Relaxation rate of a facilitated spin chain with a softened constraint

In equilibrium the sites of an infinite chain independently hold 0 or 1, with probabilities 1/5 and 4/5. Site i is redrawn at rate 1 if at least one of the sets {i − 1, i + 1} and {i + 2, i + 3} holds only 1's, and at rate 1/10 otherwise. Bound the generator's gap Δ.

All bounds are rounded outwards (lower ones down, upper ones up). The percentage width comes from the printed bounds, as does the percentage after “at least”, which is rounded down.

Minus the generator is H = Σhᵢ, where hᵢ = g(1 − average over site i), and the rate g depends on the context, which is written with a dot for that site. Comparison with independent sites gives Δ ≥ 1/10.

On 2 free sites (in parentheses) between fixed ones, the slowest blocks of H are
0(00,01,10,11)000 (and 2 more with this spectrum): [[8,−4,−4,0], [−1,5,0,−4], [−1,0,5,−4], [0,−1,−1,2]]/50, eigenvalues 0, 1/10 (×2), 1/5
0(00,01,10,11)011: [[44,−40,−4,0], [−10,14,0,−4], [−1,0,41,−40], [0,−1,−10,11]]/50, eigenvalues 0, 1/10, 1, 11/10
0(00,01,10,11)100 (and 4 more with this spectrum): [[8,−4,−4,0], [−1,5,0,−4], [−1,0,41,−40], [0,−1,−10,11]]/50, characteristic polynomial x(10x − 1)(500x² − 600x + 91), eigenvalues 0, 1/10, (30 − √445)/50, (30 + √445)/50
0(00,01,10,11)110 (and 2 more with this spectrum): [[44,−4,−40,0], [−1,41,0,−40], [−10,0,50,−40], [0,−10,−10,20]]/50, characteristic polynomial x(x − 1)(50x² − 105x + 46), eigenvalues 0, (21 − √73)/20, 1, (21 + √73)/20
1(00,01,10,11)100 (and 1 more with this spectrum): [[8,−4,−4,0], [−1,41,0,−40], [−1,0,41,−40], [0,−10,−10,20]]/50, characteristic polynomial x(50x − 41)(50x² − 69x + 10), eigenvalues 0, 0.165, 41/50, 1.22

On 3 free sites, the slowest blocks of H are
0(000,001,010,011,100,101,110,111)000 (and 2 more with this spectrum): [[12,−4,−4,0,−4,0,0,0], [−1,9,0,−4,0,−4,0,0], [−1,0,9,−4,0,0,−4,0], [0,−1,−1,6,0,0,0,−4], [−1,0,0,0,9,−4,−4,0], [0,−1,0,0,−1,42,0,−40], [0,0,−1,0,−1,0,6,−4], [0,0,0,−1,0,−10,−1,12]]/50, characteristic polynomial x(10x − 1)²(5x − 1)²(6250x³ − 9375x² + 3275x − 312), eigenvalues 0, 1/10 (×2), 0.163, 1/5 (×2), 0.293, …
0(000,001,010,011,100,101,110,111)011: [[48,−40,−4,0,−4,0,0,0], [−10,18,0,−4,0,−4,0,0], [−1,0,45,−40,0,0,−4,0], [0,−1,−10,15,0,0,0,−4], [−1,0,0,0,45,−40,−4,0], [0,−1,0,0,−10,51,0,−40], [0,0,−1,0,−1,0,42,−40], [0,0,0,−1,0,−10,−10,21]]/50, eigenvalues 0, 1/10, 0.177, 0.645, 1, …

Upper bounds. A test function Σₓe^(ikx)uₓ gives Δ ≤ f/S, its Dirichlet form over its variance, per site. Below, [w] is 1 where the string w occurs and 0 elsewhere. For u = [0] at k = 0, f sums probability × rate × |change|² over one direction of each move that contributes: (1→0)00 4/125 × 1/50 × 1; (1→0)010 16/625 × 1/50 × 1; (1→0)011 64/625 × 1/5 × 1; 0(1→0)10 16/625 × 1/50 × 1; 0(1→0)110 64/3125 × 1/50 × 1; 0(1→0)111 256/3125 × 1/5 × 1; 1(1→0)1 64/125 × 1/5 × 1. S is the Fourier sum of the covariances at all distances, and both come from unrounded values. The best few distinct bounds from each length of string, with k the best multiple of π/2 or π/3 for each u:
u | mean | covariance at distance 0, 1, … | k | S | f | Δ ≤
[0] | 1/5 | 4/25 | 0 | 4/25 | 0.1413 | 0.884
[00] | 1/25 | 24/625, 4/625 | 0 | 32/625 | 4056/78125 | 507/500
[01] | 4/25 | 84/625, −16/625 | π | 116/625 | 13746/78125 | 237/250
[000] | 1/125 | 124/15625, 24/15625, 4/15625 | 0 | 36/3125 | 0.01133 | 0.984
[101] | 16/125 | 0.112, −256/15625, 64/15625 | π | 0.15258 | 0.14742 | 0.967
[0010] | 4/625 | 0.00636, −16/390625, −16/390625, 64/390625 | 2π/3 | 0.00677 | 0.00673 | 0.995
[10010] | 16/3125 | 0.00509, −0.0000262, −0.0000262, 0.000138, … | 2π/3 | 0.00545 | 0.00548 | 1.01
[100010] | 16/15625 | 0.00102, −1.05×10⁻⁶, −1.05×10⁻⁶, −1.05×10⁻⁶, … | π | 0.00104 | 0.00117 | 1.13
Optimizing u on 2, 3, 7, 9 sites (2, 4, 64, 256 parameters, 0.7 s) gives Δ ≤ 0.825, 0.762, 0.551, 0.546 at k = 0.

Lower bounds. Let εₘ be the least nonzero level of m consecutive terms with the worst fixed boundary. Terms more than 3 apart commute, so their products are ≥ 0, and ‖h‖ ≤ 1. Squaring the block and adding its translates, as Knabe did, then gives Δ ≥ (mεₘ − 3²)/(m − 3), which no length below makes positive. More flexibly, a semidefinite program makes Σᵢⱼhᵢhⱼ/(m − |i − j|) − γΣhᵢ/m + Y⊗1 − 1⊗Y ≥ 0 on the block, where Y acts on the excited states of m − 1 terms, within each class of strings that they connect. Over all translates Y cancels and only distant products are missing, so H² ≥ γH and Δ ≥ γ.
m | largest matrix | εₘ ≥ | that boundary | unknowns in Y | γ | seconds
4 | 16 | 1/10 | 0…000 | 448 | 0.335 | 0.2
5 | 32 | 1/10 | 0…000 | 1920 | 0.427 | 3
6 | 64 | 1/10 | 0…000 | 7936 | 0.494 | 66
7 | 128 | 0.099999 | 0…000 | – | not run | 0.1
8 | 256 | 0.099999 | 0…000 | – | not run | 0.6

What mattered at m = 5. Each version of that inequality is limited by a worst block state (uncertified), whose products at distance 0, 1, … add up to about the best γ, in units of its energy. With Y = 0 it has 67, ≈0, 12, 21, <1% of its energy on successive terms, whereas Y forces equal shares.
version | % of its energy in the leading contexts | products by distance | γ
Y = 0 | 0·111: 44, 1·111: 24, 0·011: 10, 0·110: 6, the rest: 16 | 0.8577, 0.0267, −0.2950, −0.5314, 0.0023 | 0.0602
no products beyond distance 3 | 0·100: 23, 0·010: 20, 0·000: 16, 1·000: 10, the rest: 31 | 0.185, 0.043, 0.048, 0.063 | 0.338
full | 0·100: 24, 0·000: 16, 1·010: 15, 0·010: 12, the rest: 33 | 0.221, 0.025, 0.042, 0.068, 0.071 | 0.427

So 0.494 ≤ Δ ≤ 0.546, a width of 9.5% of the upper bound. The level ε₈ ≤ 0.100001, with ≈0, ≈0, ≈0, ≈0, ≈0, ≈0, ≈0, 100% of its energy on successive terms (averaged over its degenerate states), lies at least 79% below Δ: the ends put it inside the bulk gap.